Four spin-½ fermions in a triple well, in one dimension

Four spin-½ fermions (ħ = m = 1) move in the continuum on the whole line, in the potential v(x) = −5/cosh²(x + 3) − 5/cosh²(x) − 6/cosh²(x − 3). They have the Gaussian repulsion w(r) = 2 exp(−r²). E is the lowest singlet, and E′ the lowest triplet.

Bounds, including those on v, orbital energies and Onsager's cost, are rounded outwards (lower ones down, upper ones up). Gaps come from the printed numbers.

Cutting the line at ±8 with Neumann conditions can only lower E, and v ≥ −0.002 outside. With one, two, three or four particles out there, their repulsion dropped and the rest bounded as below, the energy is at least −12.103 − 0.002 = −12.105, −8.396 − 2 × 0.002 = −8.400, −4.577 − 3 × 0.002 = −4.583 or −4 × 0.002 = −0.008. So a lower bound for |x| < 8 holds on the whole line, up to −12.105.

Inside the cuts, orbitals 1 to 7 have energies of at least −4.577, −3.831, −3.723, −2.262, −1.859, −1.423, −0.676. Dropping w gives E ≥ −2 × 4.577 − 2 × 3.831 = −16.816.

Onsager: w is positive definite, so the four particles with countercharges 0.8, 0.9 and 1.3 at −3, 0 and 3 have energy ≥ 0, self-terms included. In place of their repulsion, v gains 0.8w(|x + 3|) + 0.9w(|x|) + 1.3w(|x − 3|), at a cost of ½(4 + 0.8² + 0.9² + 1.3²)w(0) + 1.89w(3) + 1.04w(6) ≤ 7.141. The new levels inside the cuts give E ≥ −2 × 2.491 − 2 × 2.442 − 7.141 = −17.007, worse than dropping w.

A preliminary trial state gives E ≤ −15.22. Bazley's inequality w ≥ P[P(w + c)⁻¹P]⁻¹P − c holds for any projection P and shift c > 0. If P keeps the orbital products with energy under the cutoff −15.22 + 6c, all others stay at or above −15.22, and a finite matrix gives the bound. Projected singly, the pairs in the orbitals (1,1,2,2), even or odd under exchange, would trade means for harmonic means:
pair | number | ⟨w⟩ | 1/⟨1/(w + 0.1)⟩ − 0.1
(1,1) even | 1 | 1.485 | 1.090
(1,2) odd | 3 | 0.019 − 0.004 ≈ 0.015 | 0.006
(1,2) even | 1 | 0.019 + 0.004 ≈ 0.023 | 0.006
(2,2) even | 1 | 1.219 | 0.374
First order is about −16.816 + 1.485 + 3 × 0.015 + 0.023 + 1.219 ≈ −14.044. The cutoff −14.62 keeps ten singlets and gives −15.570. The best trial state's main configurations in the first eight orbitals have these uncertified weights.
orbitals | energy | in that matrix's lowest state | in the best trial state
(1,1,2,3) | −2 × 4.577 − 3.831 − 3.723 = −16.708 | 0.7179 | 0.7088
(1,1,2,2) | −2 × 4.577 − 2 × 3.831 = −16.816 | 0.1714 | 0.1618
(1,1,3,3) | −2 × 4.577 − 2 × 3.723 = −16.600 | 0.1099 | 0.1108
(1,2,3,7) | −4.577 − 3.831 − 3.723 − 0.676 = −12.807 | left out | 0.0034
(2,3,4,4) | −3.831 − 3.723 − 2 × 2.262 = −12.078 | left out | 0.0025
(1,2,3,6) | −4.577 − 3.831 − 3.723 − 1.423 = −13.554 | left out | 0.0012
(1,1,3,4) | −2 × 4.577 − 3.723 − 2.262 = −15.139 | 0.0006 | 0.0009
all others | – | 0.0002 | 0.0106

Rayleigh–Ritz with walls at ±8 gives upper bounds, and gaps are relative to w's effect, 1.58.
c | cutoff | Neumann states | lower | upper | gap | time
0.1 | −14.62 | 10 | −15.57 | −15.17 | 25% | 30 ms
0.3 | −13.42 | 29 | −15.44 | −15.17 | 17% | 30 ms
0.7 | −11.02 | 131 | −15.266 | −15.223 | 2.7% | 70 ms
1 | −9.22 | 326 | −15.247 | −15.228 | 1.2% | 0.12 s
1.5 | −6.22 | 1120 | −15.2346 | −15.2311 | 0.22% | 0.64 s
With fewer states, Neumann cuts at ±4 give −15.752 inside and −14.961 outside, and walls there give −14.713. Neumann cuts at ±5 give −15.253 inside and −12.530 outside, and walls there give −15.221. Altogether −15.2346 ≤ E ≤ −15.2311.

The same method encloses the other states.
state | bound without w (inside the cuts) | main orbitals and weight | lower | upper | minus E
lowest triplet | −16.708 | (1,1,2,3), 98% | −15.2322 | −15.2289 | [−0.0011, 0.0057]
lowest quintet | −14.393 | (1,2,3,4), 98% | −13.6356 | −13.6336 | [1.5955, 1.6010]

Other repulsions give:
w | E | E′ − E (≥ 0 by Lieb–Mattis)
0.2 exp(−r²) | [−16.58039, −16.58020] | [0.02706, 0.02792]
0.5 exp(−r²) | [−16.3376, −16.3341] | [0.0066, 0.0136]
exp(−r²) | [−15.9633, −15.9540] | [0, 0.0142]
3 exp(−r²) | [−14.568, −14.549] | [0, 0.020]